Random pinning in a harmonic square brush: the zero-point energy

Atoms of mass 1 on the infinite square brush (a square lattice of A sites, each with one B site hanging from it) have one displacement x each. An A site (1/2 of all) has 4 square bonds and 1 pendant bond, and a B site has 1 pendant bond. A bond costs ½K(x_i − x_j)², with K = 1 (square) and 1 (pendant), and each A site has a tether 2x². Independently, with probability 2/3, each tether is removed.
Bound the quantum ground-state energy per atom, e, with ħ = 1.

Bounds and ranges, including those in percent, are rounded outwards (lower ends down, upper ends up). Gaps and other percentages come from the printed bounds.

Let ξ = 1 or 0 be the factor on a tether's stiffness, so that ξ_k = ⟨ξᵏ⟩ = 1/3 for every k ≥ 1. With D the force-constant matrix in mass-weighted coordinates, e = ½ tr √D per atom. This is 0.983894 to 0.983895 if every ξ = 1, and 0.772471 to 0.772504 if every ξ = 0. It is jointly concave in the ξ's and, as a trace norm, jointly convex in their square roots. By Jensen's inequality, the uniform crystal with ξ = 1/3 gives e ≤ 0.8541, and that with ξ = 1/9 = ⟨√ξ⟩² gives e ≥ 0.8020. Raising one ξ lowers D^(−1/2), and with it the slope of e in any other, so e is also concave in the probability. Two pure domains thus give e ≥ 1/3 × 0.983894 + 2/3 × 0.772471 ≥ 0.8429.

At most μ₀ = 1 mode per atom can have ω > 0. The moments μ_k = tr Dᵏ per atom are sums over closed walks on the atoms. Staying has the weight (5 + 4ξ)/m on A and 1/m on B, and stepping along a bond −K/m. Using one tether j times brings a factor ξ_j:
μ₁ = 3 + 2ξ₁ = 11/3
μ₂ = 16 + 20ξ₁ + 8ξ₂ = 76/3
μ₃ = 102 + 180ξ₁ + 120ξ₂ + 32ξ₃ = 638/3
μ₄ = 702 + 1568ξ₁ + 1360ξ₂ + 64ξ₁² + 640ξ₃ + 128ξ₄ = 17470/9

Now 2e sums ω over the modes, and μ_k sums ω²ᵏ. By Hölder's inequality, e ≤ ½√(μ₀μ₁) ≤ 0.9575 and e ≥ ½√(μ₁³/μ₂) ≥ 0.6974. Polynomials that are nonnegative for ω ≥ 0 and have no odd power beyond ω, summed over the modes, do better:
(ω − 1)²(ω − 3)²(ω² + 8ω + 19) = ω⁶ − 23ω⁴ + 235ω² − 384ω + 171 ≥ 0, so 768e ≤ 171μ₀ + 235μ₁ − 23μ₂ + μ₃, or e ≤ 0.8629.
ω(ω − 2)²(ω − 3)²(31ω³ + 310ω² + 1111ω + 1500) = 31ω⁸ − 842ω⁶ + 8623ω⁴ − 50004ω² + 54000ω ≥ 0, so 108000e ≥ 50004μ₁ − 8623μ₂ + 842μ₃ − 31μ₄, or e ≥ 0.7758.

Such polynomials with n double roots need the moments up to μ_2n, and the best roots are Gauss nodes. The moments are exact, from an expansion in the fluctuations of ξ with the listed number of terms.
n | μ_2n/μ_(2n−1) | terms | e ≥ | e ≤ | gap/upper bound | seconds from n − 1 to n
2 | 9.13 | 35 | 0.780 | 0.861 | 9.4% | 0.003
3 | 9.94 | 120 | 0.8219 | 0.8471 | 3.0% | 0.003
4 | 10.4 | 372 | 0.8385 | 0.8453 | 0.80% | 0.006
5 | 10.6 | 1100 | 0.84261 | 0.84493 | 0.27% | 0.009
6 | 10.8 | 3162 | 0.84356 | 0.84479 | 0.15% | 0.03
8 | 11.1 | 24778 | 0.84419 | 0.84464 | 0.053% | 0.2
10 | 11.3 | 186304 | 0.844518 | 0.844611 | 0.011% | 2
12 | 11.4 | 1367423 | 0.844565 | 0.844605 | 0.0047% | 14
13 | 11.4 | 3681472 | 0.844580 | 0.844604 | 0.0028% | 47
In all, 0.844580 ≤ e ≤ 0.844604.

The random mixture lies 0.191% to 0.197% above two pure domains. At other probabilities, with n = 12:
probability | μ₁ | μ₂ | e ≥ | e ≤ | excess over domains
0.1 | 4.8 | 41.2 | 0.963263 | 0.963264 | 0.052% to 0.054%
0.25 | 4.5 | 37 | 0.932163 | 0.932166 | 0.119% to 0.122%
0.5 | 4 | 30 | 0.879854 | 0.879869 | 0.188% to 0.193%
0.75 | 3.5 | 23 | 0.826754 | 0.826823 | 0.16% to 0.19%
0.9 | 3.2 | 18.8 | 0.794293 | 0.794478 | 0.08% to 0.11%